Certified correlations of the spin-½ XXZ two-leg ladder

Each cell n ∈ ℤ has spins aₙ and bₙ of length ½ (ħ = 1), and

H = Σₙ [aˣₙaˣₙ₊₁ + aʸₙaʸₙ₊₁ + bˣₙbˣₙ₊₁ + bʸₙbʸₙ₊₁ + 2 (aᶻₙaᶻₙ₊₁ + bᶻₙbᶻₙ₊₁ + aˣₙbˣₙ + aʸₙbʸₙ) + 4 aᶻₙbᶻₙ].

Bound the mean of O = aᶻₙbᶻₙ, averaged over n, in every ground state, and then other correlations.

Bounds are rounded outwards (lower ones down, upper ones up). Widths come from the printed bounds.

The spectrum of O runs from −0.25 to 0.25. A matrix-product state of bond dimension χ = 48 has energy at most U = −2.374 per cell. A ground state of H is a trial state for H + tΣₙO, so if that operator's energy is at least L(t), then t⟨O⟩ ≥ L(t) − U.

For t = −2, that operator is the sum of the translates of

K = 0.46 (aˣ₂aˣ₃ + aʸ₂aʸ₃) + 0.54 (aˣ₃aˣ₄ + aʸ₃aʸ₄) + 0.54 (bˣ₁bˣ₂ + bʸ₁bʸ₂) + 0.46 (bˣ₂bˣ₃ + bʸ₂bʸ₃) + 1.3 aᶻ₂aᶻ₃ + 0.7 aᶻ₃aᶻ₄ + 0.7 bᶻ₁bᶻ₂ + 1.3 bᶻ₂bᶻ₃ + aˣ₂bˣ₂ + aʸ₂bʸ₂ + aˣ₃bˣ₃ + aʸ₃bʸ₃ + aᶻ₂bᶻ₂ + aᶻ₃bᶻ₃.

The sectors of K begin at −1.919 for total Sᶻ = 0, −2.010 for ±1, −0.602 for ±2 and 1.5 for ±3. So ⟨O⟩ ≤ (−2.010 + 2.374)/(−2) ≤ −0.182.

Averaged over translations, any state's density matrix on the consecutive sites a₁, b₁, a₂, b₂, a₃, b₃, a₄, b₄ (written a₁…b₄) has equal marginals on its first and last six spins. Minimizing the energy over all such matrices, at round values of t picked with hindsight from the optimization below, gives:

t | L(t) | ⟨O⟩
−5 | −1.574 | ≤ −0.160
−2 | −1.967 | ≤ −0.203
−1 | −2.185 | ≤ −0.189
5 | −3.615 | ≥ −0.249
10 | −4.847 | ≥ −0.248
20 | −7.331 | ≥ −0.248

With t optimized for each side, and shown rounded, the interval closes as follows. Each row rests on separate certificates, which are not printed. At infinite t, H drops out, which leaves a bound on O alone, such as an end of its spectrum. Widths are fractions of the operator's spectral range.

best cluster tried of each length, by L(0) | L(0) | best t (lower, upper) | ⟨O⟩ | width | time
a₁…b₂ | −2.733 | ∞, −4.0 | −0.25 to −0.050 | 40% | 0.09 s
a₁…a₃ | −2.464 | 25, −2.26 | −0.25 to −0.160 | 18% | 0.1 s
b₁…a₄ | −2.443 | 23, −2.7 | −0.25 to −0.194 | 11% | 0.2 s
a₁…a₄ | −2.414 | 9.1, −2.2 | −0.248 to −0.203 | 9.0% | 0.3 s
a₁…b₄ | −2.414 | 9.1, −2.2 | −0.248 to −0.203 | 9.0% | 0.8 s

Without any U, a₁…b₄ allows −0.25 to 0.25; with U = −1.99999 (χ = 1), −0.25 to −0.096; with U = −2.289 (χ = 2), −0.25 to −0.173; with U = −2.366 (χ = 4), −0.248 to −0.200.

The same method bounds other means. The last two columns, from the density matrix that gives L(0) and from the trial state, are uncertified.

operator | spectral range | proved on a₁…b₄ | width | at L(0) | trial state
aˣₙaˣₙ₊₁ + aʸₙaʸₙ₊₁ | 1 | −0.177 to −0.034 | 14% | −0.108 | −0.101
aᶻₙaᶻₙ₊₁ | 0.5 | −0.204 to −0.101 | 21% | −0.156 | −0.140
aˣₙbˣₙ + aʸₙbʸₙ | 1 | −0.413 to −0.215 | 20% | −0.323 | −0.339
aᶻₙbᶻₙ | 0.5 | −0.248 to −0.203 | 9.0% | −0.232 | −0.233
bᶻₙaᶻₙ₊₁ | 0.5 | 0.091 to 0.197 | 21% | 0.147 | 0.132
bˣₙaˣₙ₊₁ + bʸₙaʸₙ₊₁ | 1 | 0.020 to 0.104 | 8.4% | 0.058 | 0.057
bᶻₙaᶻₙ₊₂ | 0.5 | −0.194 to −0.060 | 27% | −0.134 | −0.099
bˣₙaˣₙ₊₂ + bʸₙaʸₙ₊₂ | 1 | −0.113 to 0.047 | 16% | −0.035 | −0.017
aᶻₙaᶻₙ₊₂ | 0.5 | 0.058 to 0.195 | 27% | 0.134 | 0.099

The sign of ⟨bˣₙaˣₙ₊₂ + bʸₙaʸₙ₊₂⟩ stays open.